Raising a lower bound a few operators at a time: one C–N π bond and one lone pair of the molecule FC1=NN1 with its F–C bond stretched to 1.75 Å

The molecule CHFN₂ (SMILES FC1=NN1, with its heavy atoms numbered from the left), with its F–C bond stretched from 1.29 to 1.75 Å. Bond lengths in Å: C–N3 1.24. We keep 4 electrons in 3 localized RHF/6-31G orbitals, and freeze the other 26. Filled in the mean field: 1 = p(F), 2 = π(C–N3). Empty: 3 = π*(C–N3).

Let a_p and b_p remove an up and a down electron from orbital p, and E_pq = a_p†a_q + b_p†b_q. Then H = Σ h_pq E_pq + ½ Σ (pq|rs) (E_pq E_rs − δ_qr E_ps) is defined by these rounded integrals, with h_pq = h_qp and (pq|rs) = (qp|rs) = (rs|pq). Any others are set to zero. That can drop small repulsion integrals, apart from their mean field, which we add to h. With that and the rounding, this H is only a model of the active space. Energies are in millihartree.
h11 = −1988, h22 = −1522, h33 = −1221, h12 = −20, h13 = 36, h23 = −45
(11|11) = 896, (11|22) = 217, (11|33) = 256, (22|22) = 529, (22|33) = 508, (33|33) = 533
(13|13) = 9, (23|23) = 158
(11|12) = −2, (11|13) = −65, (11|23) = 50, (22|12) = −5, (22|13) = 20, (22|23) = −56, (33|13) = 19, (33|23) = 10
(12|23) = 11, (13|23) = −3

E₀ is the lowest energy of this finite-basis H for N↑ = 2 up and N↓ = 2 down electrons. Write u_p = a_p†a_p and d_p = b_p†b_p for the occupations. ⟨H⟩ is linear in the moments, the expectation values of normal-ordered products, which make up the reduced density matrices (RDMs). As H is real, we can take the state to be real, so that a product and its adjoint have the same moment. We also average every state over exchanging up and down, so that ⟨d1⟩ = ⟨u1⟩ and so on. Minimizing ⟨H⟩ over all values of the moments that meet a chosen set of necessary conditions is a semidefinite program, and gives a lower bound (the variational 2-RDM method, or bootstrap).

The N-representability conditions that we impose are:
- Sum rules: ⟨(N↑ − 2)X⟩ = ⟨(N↓ − 2)X⟩ = 0, where X is 1, a_p†a_q or b_p†b_q.
- Box bounds: a product of occupations has a moment between 0 and 1, and any other moment is within ±0.5.
- ⟨A†A⟩ ≥ 0 for each single operator A that is a product of one or two creators or annihilators.
- The square O†O has ⟨O†O⟩ ≥ 0 for every real combination O of the operators in a chosen basis, so that their moment matrix ⟨A†B⟩ is positive semidefinite. It has a block for each way of changing N↑ and N↓, up to exchanging them: a†a (with b†b and 1), a†b, aa, ba, a†a†, a†b†, a and a†. Complete blocks give the P (pair), Q (hole pair) and G (particle–hole) conditions. With only two holes, Q alone would already be exact.

This H is small enough to diagonalize, so we do that first. To make a trial state, we take the main kets of the exact lowest state, and optimize and round their amplitudes. This trial state, which we don't normalize, gives an upper bound. In its kets, pq creates the singlet pair a_p†b_q† + a_q†b_p†, and pp creates a_p†b_p†.
ψ = 50|11 22⟩ − 10|11 33⟩ + |11 23⟩
Its energy is U ≈ −4759.816, and its correlation energy, counted from its first ket, is 33. The orbitals hold 2.00, 1.92 and 0.08 electrons. By the gap we mean U minus the lower bound, and by a gain or loss a rise or fall of the lower bound. We also solve with complete blocks beforehand, and use that bound and E₀ to judge our progress and decide when to stop.

We start with these operators in the basis:
Complete blocks: aa, ba
The bound is then −4873.9.

At each step we look for single operators or small groups that would rule out the current minimizer, and shortlist them, mainly by cheap estimates that use ψ. We try each candidate by solving again, and keep the one that raises the bound most per operator. Those that we show or work through are picked afterwards: the winner, and a sample that favours large gains and violations. Choices are made before rounding, and ties or very near ties are broken arbitrarily. Gains, losses and computed bounds follow from the rounded gaps, so a very small gain or loss shows as zero. Moments, matrix entries, weights and other diagnostics are each rounded from unrounded values, so they can disagree in the last digits, or show as zero when small. Numbers are computed in floating point unless they are called proved. Proved bounds are rounded outwards, and the windows between them come from the printed numbers, as do percentages. By the minimizer we mean the optimal moments, taken near their analytic centre if they aren't unique.

The dual solution is a certificate: it writes ⟨H⟩ as the bound plus nonnegative terms, such as weighted squares. A term's slack is its value in ψ, so the slacks add up to the gap and show where the bound, or ψ, falls short. In a tight certificate, an operator's square can therefore have a large weight only if the operator nearly annihilates ψ. A certificate's split into squares isn't unique, so squares that we quote in different places can come from different splits. If a square averages to −v at the minimizer, forcing it up to zero should raise the bound by about kv²/2, where k is its stiffness. A new operator often gains more than that, since it allows other squares too. One extra solve gives the stiffness of every square: 1/k = gᵀ(∇²Φ)⁻¹g, where g is the gradient of that average with respect to the independent moments, and Φ = −μ Σ log det is the interior-point solver's barrier, summed over the blocks and scalar inequalities, at the central path's point with μ = gap/200. These estimates can be a poor guide, so we leave them out at steps where box bounds account for much of the gap, and out of a step's table, or its set of worked examples, if that has an estimate far above the gap.

Step 1. The gap is 114.1. We try 22 candidates, and show 12.
Slack in each block or other part of the certificate, leaving out any that rounds to zero: box bounds 2, ba 112.
(a) The minimizer has ⟨d1a2†a3⟩ = −0.29 (0.02 in ψ; coefficient 200 in ⟨H⟩, counting every term with this moment), ⟨u2⟩ = 0.85, ⟨u3⟩ = 0.15, ⟨u1d2⟩ = 0.85, ⟨u1d3⟩ = 0.15 and ⟨a2†a3⟩ = −0.13. For O = a1†b2 − a1†b3,
⟨O†O⟩ = [⟨u2⟩ − ⟨u1d2⟩] + [⟨u3⟩ − ⟨u1d3⟩] − 2[⟨a2†a3⟩ − ⟨d1a2†a3⟩] = 0.00 + 0.00 − 0.32 = −0.32, against 0 in ψ.
Adding a1†b2 and a1†b3 would give the enlarged matrix the lowest eigenvalue −0.16, whose eigenvector's square has stiffness 3800, which suggests a gain of 49. They gain 41.6.
(b) The minimizer has ⟨a1†b1†b2a2⟩ = 0.5 (0.00 in ψ; coefficient 0 in ⟨H⟩) and ⟨d1a1†a2⟩ = −0.30 (0.00 in ψ; coefficient −8 in ⟨H⟩). For A = a1†b1†, B = a2†b2† and C = a2†b1†,
⟨A†A⟩ = 1 − 2⟨u1⟩ + ⟨u1d1⟩ = 0
⟨A†B⟩ = ⟨a1†b1†b2a2⟩ = 0.5, ⟨B†B⟩ = 1 − 2⟨u2⟩ + ⟨u2d2⟩ = 0.10
⟨A†C⟩ = −⟨a1†a2⟩ + ⟨d1a1†a2⟩ = −0.31, ⟨B†C⟩ = −⟨a1†a2⟩ + ⟨d2a1†a2⟩ = 0.31, ⟨C†C⟩ = 1 − ⟨u1⟩ − ⟨u2⟩ + ⟨u1d2⟩ = 0.00
So O = A − 0.9B + 0.8C has ⟨O†O⟩ = −1.8, against 0.03 in ψ.
Adding a1†b1†, a2†b1† and a2†b2† would give eigenvalue −0.72 and stiffness 130, so we expect 34. They gain 11.7.
(c) The minimizer has ⟨a1†b1†b2a2⟩ = 0.5 (0.00 in ψ; coefficient 0 in ⟨H⟩), ⟨u1⟩ = 1.00 and ⟨u1u2⟩ = 0.85. For O = b1†b2 − 0.9 a2†a1,
⟨O†O⟩ = [⟨u2⟩ − ⟨u1u2⟩] + 0.81[⟨u1⟩ − ⟨u1u2⟩] − 1.8⟨a1†b1†b2a2⟩ = 0.00 + 0.12 − 0.90 = −0.78, against 0.031 in ψ.
Adding a2†a1 and b1†b2 would give eigenvalue −0.43 and stiffness 85, so we expect 7.9. They gain 2.7. The new minimizer satisfies this square mainly by moving ⟨a1†b1†b2a2⟩ from 0.5 to 0.03.
Gains from other candidates: a1†a2 and b2†b1 → 2.7; a1†b1 and a1†b3 → 31.5; a2†b2 and a2†b3 → 18.2; a1†b1†, a1†b2† and a2†b2† → 11.7; a1†b1† and a1†b3† → 36.9; a1†b1† and a3†b1† → 36.9; a1†b2† and a1†b3† → 41.6; a1†b2† and a3†b2† → 30.6; a2†b1† and a3†b1† → 41.6.
We keep a1†b2 and a1†b3. Since a1†b2 puts an electron into the nearly full p(F), it nearly annihilates ψ, and its square averages to about 0 there. The new certificate has a1†b2 in the square of a1†b2 − 0.56 a1†b3, with weight 355.

Step 2. The gap is 72.5. We try 23 candidates, and show 10.
Terms with most slack, taking at most one from each block: the square of b3a1 + b1a3 − 0.63 b1a1 − 0.24 b3a3 + … with weight 68 has 33.
(a) The minimizer has ⟨a1†b1†b2a2⟩ = 0.5 (0.00 in ψ; coefficient 0 in ⟨H⟩), ⟨u1⟩ = 0.92, ⟨u2⟩ = 0.93 and ⟨u1d2⟩ = 0.91. For O = a1†b2 + a2†b1,
⟨O†O⟩ = [⟨u2⟩ − ⟨u1d2⟩] + [⟨u1⟩ − ⟨u1d2⟩] − 2⟨a1†b1†b2a2⟩ = 0.02 + 0.01 − 1.00 = −0.97, against 0.04 in ψ.
Adding a2†b1 would give eigenvalue −0.49 and stiffness 280, so we expect 34. It gains 4.7.
(b) The minimizer has ⟨u1u2⟩ = 0.85. For O = a2†a1 − b1†b2,
⟨O†O⟩ = [⟨u1⟩ − ⟨u1u2⟩] + [⟨u2⟩ − ⟨u1u2⟩] − 2⟨a1†b1†b2a2⟩ = 0.07 + 0.08 − 1.00 = −0.85, against 0.039 in ψ.
Adding a2†a1 and b1†b2 would give eigenvalue −0.43 and stiffness 290, so we expect 27. They gain 4.2.
(c) The minimizer has ⟨a1†b2†b1a2⟩ = −0.5 (0.00 in ψ; coefficient 0 in ⟨H⟩), ⟨d2a1†a2⟩ = 0.25 (0.00 in ψ; coefficient −20 in ⟨H⟩), ⟨u1d1⟩ = 0.84, ⟨u2d2⟩ = 0.87, ⟨a1†a2⟩ = 0.07 and ⟨d1a1†a2⟩ = −0.12. For O = a1†b1 − a2†b2 − 0.6 a2†b1,
⟨O†O⟩ = [⟨u1⟩ − ⟨u1d1⟩] + [⟨u2⟩ − ⟨u2d2⟩] + 0.36[⟨u1⟩ − ⟨u1d2⟩] + 2⟨a1†b2†b1a2⟩ + 1.2⟨d1a1†a2⟩ + 1.2[⟨a1†a2⟩ − ⟨d2a1†a2⟩] = 0.08 + 0.06 + 0.00 − 1.00 − 0.14 − 0.22 = −1.22, against 0.01 in ψ.
Adding a1†b1, a2†b1 and a2†b2 would give eigenvalue −0.84 and stiffness 17, so we expect 6.0. They gain 52.3, and separately they gain 46.7, 4.7 and 2.7.
Gains from other candidates: a1†b1 → 46.7; a1†b1 and a2†b2 → 49.6; a1†b1† and a1†b3† → 55.6; a1†b1† and a2†b2† → 4.9; a1†b2† and a2†b1† → 1.4; a1†b2† and a3†b2† → 45.1; a2†b1† and a2†b3† → 45.1.
We keep a1†b1, which flips the spin in p(F).

Step 3. The gap is 25.80. We try 22 candidates, and show 9.
The minimizer has ⟨d1a1†a3⟩ = 0.143 (0.00 in ψ; coefficient −260 in ⟨H⟩), ⟨a1†b3†b1a3⟩ = 0.048 (0.00 in ψ; coefficient 18 in ⟨H⟩), ⟨d3a1†a3⟩ = 0.038 (0.00 in ψ; coefficient 76 in ⟨H⟩), ⟨u1⟩ = 0.95, ⟨u3⟩ = 0.095, ⟨u1d1⟩ = 0.90, ⟨u1d3⟩ = 0.05, ⟨u3d3⟩ = 0.09 and ⟨a1†a3⟩ = 0.095. For O = a3†b3 + 0.8 a1†b1 + 0.7 a1†b3,
⟨O†O⟩ = [⟨u3⟩ − ⟨u3d3⟩] + 0.64[⟨u1⟩ − ⟨u1d1⟩] + 0.49[⟨u3⟩ − ⟨u1d3⟩] − 1.6⟨a1†b3†b1a3⟩ − 1.4⟨d3a1†a3⟩ + 1.12[⟨a1†a3⟩ − ⟨d1a1†a3⟩] = 0.005 + 0.032 + 0.022 − 0.077 − 0.053 − 0.054 = −0.125, against less than 0.001 in ψ.
Adding a3†b3 would give eigenvalue −0.058 and stiffness 1200, so we expect 2.0. It gains 1.91.
Other candidates:
add | lowest eigenvector of the enlarged matrix | eigenvalue −v | eigenvector's square in ψ | k | kv²/2 | gain
a2†a3, b3†b2 | a2†a3 + 0.3 b3†b2 | −0.040 | 0.0088 | 24000 | 19 | 11.13
a3†a2, b2†b3 | b2†b3 + 0.3 a3†a2 | −0.040 | 0.0088 | 24000 | 19 | 11.13
a2†b1 | 0.7 a2†b1 + 0.6 a1†b2 + 0.3 a1†b1 + 0.06 a1†b3 | −0.12 | 0.019 | 8.0 | 0.06 | 3.72
a2†b2 | 0.7 a2†b2 + 0.7 a1†b1 − 0.1 a1†b3 + 0.09 a1†b2 | −0.46 | <0.001 | 23 | 2.4 | 2.95
a1†b2†, a2†b1† | 0.7 a1†b2† − 0.7 a2†b1† | −0.46 | 0 | 22 | 2.3 | 0.80
a2†b2†, a2†b3† | 0.7 a2†b2† − 0.7 a2†b3† | −0.035 | 0.016 | 6300 | 3.9 | 5.25
a2†b2†, a3†b3† | a2†b2† + 0.3 a3†b3† | −0.081 | 0.0068 | 5600 | 18 | 14.97
a2†b3†, a3†b2† | 0.7 a2†b3† + 0.7 a3†b2† | −0.036 | 0.0008 | 5500 | 3.6 | 3.10
We keep a2†b2† and a3†b3†. To see why a2†b2† and a3†b3† go together, note that a2†b2†|11 33⟩ = a3†b3†|11 22⟩. These kets have amplitudes −10 and 50 in ψ, so they cancel in a2†b2† + 0.2 a3†b3†. Its square averages to 0 in ψ, against 0.038 for a2†b2† alone. The new certificate has a3†b3† in the square of a2†b2† + 0.23 a3†b3†, with weight 462, and its cross terms with a3†b3† supply 211 of the coefficient 316 of ⟨a2†b2†b3a3⟩ in ⟨H⟩.

Step 4. The gap is 10.83. We try 22 candidates, and show 9.
Slack by part: box bounds 0.4, aa 0.5, ba 9.5, a†b† 0.4.
Terms with most slack: the square of b3a1 + b1a3 + 0.54 b2a2 − 0.31 b3a2 + … with weight 20 has 7.1.
The off-diagonal moments that lower the minimizer's energy most, relative to ψ, are ⟨a1†b3†b2a2⟩ = −0.20 (0.00 in ψ; coefficient 44 in ⟨H⟩), ⟨a2†b2†b3a3⟩ = −0.216 (−0.192 in ψ; coefficient 316 in ⟨H⟩), ⟨d1a1†a3⟩ = 0.022 (0.000 in ψ; coefficient −260 in ⟨H⟩) and ⟨d2a2†a3⟩ = 0.031 (0.019 in ψ; coefficient −224 in ⟨H⟩).
The minimizer has ⟨a1†b2†b1a2⟩ = 0.5 (0.00 in ψ; coefficient 0 in ⟨H⟩), ⟨u1⟩ = 1.00, ⟨u2⟩ = 0.95, ⟨u1d1⟩ = 0.99 and ⟨u2d2⟩ = 0.95. For O = a1†b1 + a2†b2,
⟨O†O⟩ = [⟨u1⟩ − ⟨u1d1⟩] + [⟨u2⟩ − ⟨u2d2⟩] − 2⟨a1†b2†b1a2⟩ = 0.01 + 0.00 − 1.00 = −0.99, against less than 0.01 in ψ.
Adding a2†b2 would give eigenvalue −0.50 and stiffness 14, so we expect 1.8. It gains 1.99.
Other candidates:
add | eigenvector | −v | in ψ | k | kv²/2 | gain
a1†a2, b1†b2 | 0.7 a1†a2 − 0.7 b1†b2 | −0.50 | 0 | 14 | 1.8 | 0.45
a1†a2, b2†b3 | 0.7 a1†a2 + 0.7 b2†b3 | −0.17 | 0.017 | 920 | 13 | 5.41
a2†a3, b1†b2 | 0.7 b1†b2 + 0.7 a2†a3 | −0.17 | 0.017 | 920 | 13 | 5.41
a2†b1 | 0.7 a1†b2 + 0.7 a2†b1 + 0.03 a1†b1 + 0.03 a1†b3 | −0.30 | 0.018 | 11 | 0.50 | 0.66
a2†b3 | 0.7 a1†b2 − 0.7 a2†b3 + … | −0.18 | 0.017 | 930 | 15 | 5.72
a1†b1† | 0.7 a1†b1† − 0.7 a2†b2† − 0.05 a3†b3† | −0.31 | 0.007 | 11 | 0.53 | 0.77
a1†b3† | 0.7 a1†b3† + 0.7 a2†b2† + 0.1 a3†b3† | −0.19 | <0.001 | 900 | 16 | 5.94
a3†b1† | 0.7 a3†b1† + 0.7 a2†b2† + 0.1 a3†b3† | −0.19 | <0.001 | 900 | 16 | 5.94
We keep a1†b3†, which puts a pair into p(F) and π*(C–N3). Since a1†b3† puts an electron into the nearly full p(F), it nearly annihilates ψ, and its square averages to about 0 there. The new certificate has a1†b3† in the square of a2†b2† + 0.22 a3†b3† + 0.04 a1†b3†, with weight 530.

In tables, O combines the new operators, and perhaps some already in the basis, so that its square has a negative average at the minimizer.

Step 5. The gap is 4.89. We try 22 candidates, and show 7.
Slack by part: box bounds 1.85, single operators 0.04, aa 0.44, ba 2.30, a†b† 0.26.
Terms with most slack: 3.6(0.5 − ⟨a1†b1†b2a2⟩) has 1.8; the square of b3a2 + b2a3 − 0.89 b3a3 − 0.24 b2a2 + … with weight 66 has 0.9; the square of a3a2 − 0.24 a3a1 + … with weight 189 has 0.43.
The minimizer has ⟨a1†b1†b2a2⟩ = 0.5 (0.00 in ψ; coefficient 0 in ⟨H⟩), ⟨u1⟩ = 1.00, ⟨u2⟩ = 0.95 and ⟨u1u2⟩ = 0.95. For O = a2†a1 − b1†b2,
⟨O†O⟩ = [⟨u1⟩ − ⟨u1u2⟩] + [⟨u2⟩ − ⟨u1u2⟩] − 2⟨a1†b1†b2a2⟩ = 0.05 + 0.00 − 1.00 = −0.95, against 0.039 in ψ.
Adding a2†a1 and b1†b2 gains 1.84.
Other candidates:
add | O | ⟨O†O⟩ | in ψ | gain
a1†a2, b1†b2, b2†b1 | a1†a2 − 0.7 b1†b2 − 0.7 b2†b1 | −1.4 | 0.02 | 1.95
a1†a2, b2†b1 | a1†a2 − b2†b1 | −0.95 | 0.039 | 1.84
a2†b1 | a1†b2 + a2†b1 | −1.0 | 0.04 | 2.22
a2†b2 | a1†b1 + a2†b2 | −1.0 | <0.01 | 1.54
a3†b1 | a1†b3 − 0.1 a3†b1 | −0.018 | 0.010 | 2.18
a1†b1† | a1†b1† − a2†b2† | −1.0 | 0.04 | 2.52
We keep a1†b1†, which puts a pair into p(F). The new certificate has a1†b1† in the square of a1†b1† − 0.44 a1†b3† + 0.015 a3†b3† + …, with weight 369, and its cross terms with a1†b1† supply 11 of the coefficient 18 of ⟨a1†b1†b3a3⟩ in ⟨H⟩.

Step 6. The gap is 2.373. We try 17 candidates, and show 9.
Terms with most slack: the square of b3a2 + b2a3 − 0.6 b3a3 + 0.51 b3a1 + … with weight 29 has 0.8; the square of a3a2 − 0.22 a3a1 + … with weight 209 has 0.39.
The minimizer has ⟨a1†b2†b1a3⟩ = −0.038 (0.00 in ψ; coefficient 0 in ⟨H⟩), ⟨u1⟩ = 0.998, ⟨u3⟩ = 0.05, ⟨u1d1⟩ = 0.996 and ⟨u2d3⟩ = 0.00. For O = a1†b1 − 0.6 a2†b3,
⟨O†O⟩ = [⟨u1⟩ − ⟨u1d1⟩] + 0.36[⟨u3⟩ − ⟨u2d3⟩] + 1.2⟨a1†b2†b1a3⟩ = 0.002 + 0.018 − 0.046 = −0.026, against 0.014 in ψ.
Adding a2†b3 would give eigenvalue −0.021 and stiffness 40, so we expect 0.009. It gains 0.030.
Other candidates:
add | eigenvector | −v | in ψ | k | kv²/2 | gain
a1†a2, b1†b2 | 0.7 a1†a2 − 0.7 b1†b2 | −0.36 | 0 | 1.0 | 0.065 | 0.035
a1†a3, b1†b2 | 0.7 a1†a3 + 0.7 b1†b2 | −0.036 | 0 | 30 | 0.019 | 0.018
a1†a3, b1†b3 | 0.7 a1†a3 + 0.7 b1†b3 | −0.044 | 0 | 5300 | 5.1 | 0.710
a2†b2 | 0.7 a2†b2 + 0.7 a1†b1 − 0.06 a1†b3 + … | −0.37 | <0.001 | 1.0 | 0.068 | 1.242
a3†b3 | 0.7 a3†b3 − 0.7 a1†b1 + 0.03 a1†b2 + … | −0.044 | 0.0002 | 5600 | 5.4 | 0.802
a1†b2†, a2†b1† | 0.7 a2†b1† − 0.7 a1†b2† + 0.07 a1†b3† | −0.37 | <0.001 | 1.0 | 0.068 | 0.466
a2†b3† | 0.7 a2†b3† + 0.7 a1†b3† − 0.1 a2†b2† − 0.1 a1†b1† + … | −0.012 | <0.0001 | 8000 | 0.58 | 0.636
a3†b1† | 0.7 a1†b3† + 0.7 a3†b1† + … | −0.044 | <0.0001 | 5300 | 5.1 | 0.779
We keep a2†b2, which flips the spin in π(C–N3).

Step 7. The gap is 1.131. We try 17 candidates, and show 9.
(a) The minimizer has ⟨u2⟩ = 0.956 (0.961 in ψ) and ⟨a1†b2†b1a3⟩ = −0.026 (0.000 in ψ; coefficient 0 in ⟨H⟩). For A = a1†b1, B = a2†b2 and C = a3†b2,
⟨A†A⟩ = ⟨u1⟩ − ⟨u1d1⟩ = 0.0002
⟨A†B⟩ = −⟨a1†b2†b1a2⟩ = 0.0002, ⟨B†B⟩ = ⟨u2⟩ − ⟨u2d2⟩ = 0.0007
⟨A†C⟩ = −⟨a1†b2†b1a3⟩ = 0.026, ⟨B†C⟩ = −⟨d2a2†a3⟩ = −0.027, ⟨C†C⟩ = ⟨u2⟩ − ⟨u2d3⟩ = 0.95
So O = A − 0.8B − 0.05C has ⟨O†O⟩ = −0.0021, against 0.0011 in ψ.
Adding a3†b2 would give eigenvalue −0.0014 and stiffness 11000, so we expect 0.011. It gains 0.037.
(b) The minimizer has ⟨a1†b2†b1a3⟩ = −0.026 (0.000 in ψ; coefficient 0 in ⟨H⟩), ⟨u1⟩ = 1.000, ⟨u3⟩ = 0.045, ⟨u1d1⟩ = 0.999 and ⟨u2d3⟩ = 0.001. For O = a1†b1 − 0.5 a2†b3,
⟨O†O⟩ = [⟨u1⟩ − ⟨u1d1⟩] + 0.25[⟨u3⟩ − ⟨u2d3⟩] + ⟨a1†b2†b1a3⟩ = 0.0010 + 0.0110 − 0.0260 = −0.0140, against 0.010 in ψ.
Adding a2†b3 would give eigenvalue −0.013 and stiffness 71, so we expect 0.006. It gains 0.056.
(c) The minimizer has ⟨a1†b3†b1a3⟩ = −0.044 (0.00 in ψ; coefficient 18 in ⟨H⟩), ⟨u2⟩ = 0.96, ⟨u1u2⟩ = 0.96, ⟨u1u3⟩ = 0.044, ⟨a2†a3⟩ = 0.02 and ⟨u1a2†a3⟩ = 0.02. For O = a1†a3 + 0.9 b1†b3 + 0.5 b1†b2,
⟨O†O⟩ = 1.81[⟨u3⟩ − ⟨u1u3⟩] + 0.25[⟨u2⟩ − ⟨u1u2⟩] + 1.8⟨a1†b3†b1a3⟩ + ⟨a1†b2†b1a3⟩ + 0.9[⟨a2†a3⟩ − ⟨u1a2†a3⟩] = 0.002 + 0.000 − 0.079 − 0.026 + 0.000 = −0.103, against 0 in ψ.
Adding a1†a3, b1†b2 and b1†b3 would give eigenvalue −0.051 and stiffness 160, so we expect 0.21. They gain 0.792.
Gains from other candidates: a1†a2 and b1†b3 → 0.013; a1†a3 and b1†b2 → 0.013; a1†a3 and b1†b3 → 0.765; a3†b1† → 0.773; a3†b3 → 0.773; a1†b2† → 0.079.
We keep a3†b1†, which puts a pair into p(F) and π*(C–N3).

With 9 operators added, the bound is −4760.174 and the gap is 0.358. We stop here, because little is left to gain in this way.

To judge what completing one block would gain, we can add up kv²/2 over the negative eigenvectors that it would have at the last minimizer:
block | lowest eigenvalue | Σ kv²/2 | gain
a†a | −0.18 | 0.13 | 0.110
a†b | −0.16 | 0.071 | 0.110
a†a† | 0 | 0 | 0.000
a†b† | −0.18 | 0.12 | 0.110
Completing every block, which gives all of P, Q and G, would leave a gap of 0.248. Adding the T1 and T2 conditions as well, ⟨O†O + OO†⟩ ≥ 0 for every cubic O, would leave 0.248.

To see which of the first 6 choices still matter, we take each out of the final basis in turn:
operators | gain when added | loss if removed now
a1†b2, a1†b3 | 41.6 | 65.9
a1†b1 | 46.7 | 0.334
a2†b2†, a3†b3† | 14.97 | 10.37
a1†b3† | 5.94 | 0.773
a1†b1† | 2.52 | 2.232
a2†b2 | 1.242 | 1.236

A cheaper search takes the candidate with the highest score per operator at each step, without trying the others. Let −v be the lowest eigenvalue that the candidate's block would have at the minimizer, and s the average in ψ of that eigenvector's square. From the same start, each score picks up to 9 operators, and stops sooner if it finds no candidate that fits. These are its picks, and the gap after each:
By the violation v: a1†b1†, a1†b2† and a2†b2† → 102.4; a1†b3† → 10.46; a2†b1† → 10.33; a2†b3† → 1.611; a3†b1† → 0.712; a3†b3† → 0.254; a3†b2† → 0.248.
By the relative violation v/(v + s): a1†a2 and b1†b2 → 114.0; a1†a3 → 113.0; b1†b3 → 108.7; a2†a1 → 105.0; a2†a3 → 100.6; b3†b2 → 92.1; b2†b1 → 91.1; u3 → 90.7.
By their product v²/(v + s): a1†b1†, a1†b2† and a2†b2† → 102.4; a1†b3† → 10.46; a2†b1† → 10.33; a2†b3† → 1.611; a3†b1† → 0.712; a3†b3† → 0.254; a3†b2† → 0.248.
The search above left 0.358 after 9 operators.

For a proof in whole numbers, we take the conditions that we chose, and leave out operators or split blocks wherever that loses little. We then search for whole numbers near their sum-of-squares certificate for 100⟨H⟩, by lattice reduction and simulated annealing, having found nothing good enough for 20⟨H⟩ or 40⟨H⟩. Each Gram matrix Z below is given by its lower triangle. It is positive semidefinite, since in Gaussian elimination every pivot is positive, and so Σ Z_AB ⟨A†B⟩ ≥ 0.

a1†b3: 26089
a1†b2: −21028 21847
a1†b1: −5910 4188 2326
a2†b2: −1955 4659 3 2307
Pivots: 26089, 4898, 920, 213

b2a3: 64636
b3a3: 7793 38699
b3a2: 15800 5221 8964
b2a2: −592 7723 406 1619
b1a3: −3794 −206 −600 80 267
b1a2: 245 −299 98 −72 −14 5
b1a1: −45 361 45 75 6 −3 4
b2a1: 16 −301 0 −63 0 3 −3 3
Pivots: 64636, 37759, 4811, 0.93, 20, 0.15, 0.13, 0.25

a1†b1†: 41818
a2†b2†: −75 38752
a1†b3†: −11401 1066 6885
a3†b1†: −11401 1054 900 6824
a3†b3†: 539 8077 68 52 1691
Pivots: 41818, 38752, 3748, 2354, 0.03

Sum rules: (N↑ − 2)(−189619 + 11641 u1 + 1200 a1†a2 + 3600 a1†a3 + 31759 u2 + 20000 a2†a3 + 37759 u3 + 50403 d1 + 7588 b1†b2 + 7772 b1†b3 + 14836 d2 − 22028 b2†b3 + 12910 d3)
Subtract the averages of all these from 100⟨H⟩. For example, these coefficients of 100⟨H⟩ split as follows:
⟨a1†a2⟩: −8000 = 8376 (a†b) − 16376 (sum rules)
⟨a1†a3⟩: 14400 = −11820 (a†b) + 45364 (a†b†) − 19144 (sum rules)
⟨a2†a3⟩: −18000 = −42056 (a†b) + 24056 (sum rules)
⟨u1a2†a3⟩: 20000 = 20000 (sum rules)
⟨d1a1†a2⟩: −800 = −8376 (a†b) − 12 (ba) + 7588 (sum rules)
⟨d1a2†a3⟩: 20000 = 42056 (a†b) − 28 (ba) − 22028 (sum rules)
⟨d2a2†a3⟩: −22400 = −372 (ba) − 22028 (sum rules)
⟨a2†b3†b2a3⟩: 31600 = 31600 (ba)
⟨a2†b2†b3a3⟩: 31600 = 15446 (ba) + 16154 (a†b†)
⟨d3a2†a3⟩: 4000 = 26028 (ba) − 22028 (sum rules)
The remainder is −475208 − 515⟨u1⟩ − 299⟨u1d1⟩ + 482⟨u2u3⟩ + 254⟨u2d3⟩, which by the box bounds is at least −476022.
So E₀ ≥ −476022/100. The computed bound was −4760.174, so this shorter proof gives up 0.046.

With the trial state, we have proved −4760.220 ≤ E₀ ≤ −4759.815, a window of 0.405, or 1.2% of ψ's correlation energy. Our earlier diagonalization gave E₀ ≈ −4760.064, so the lower bound is off by 0.156 and the upper by 0.249.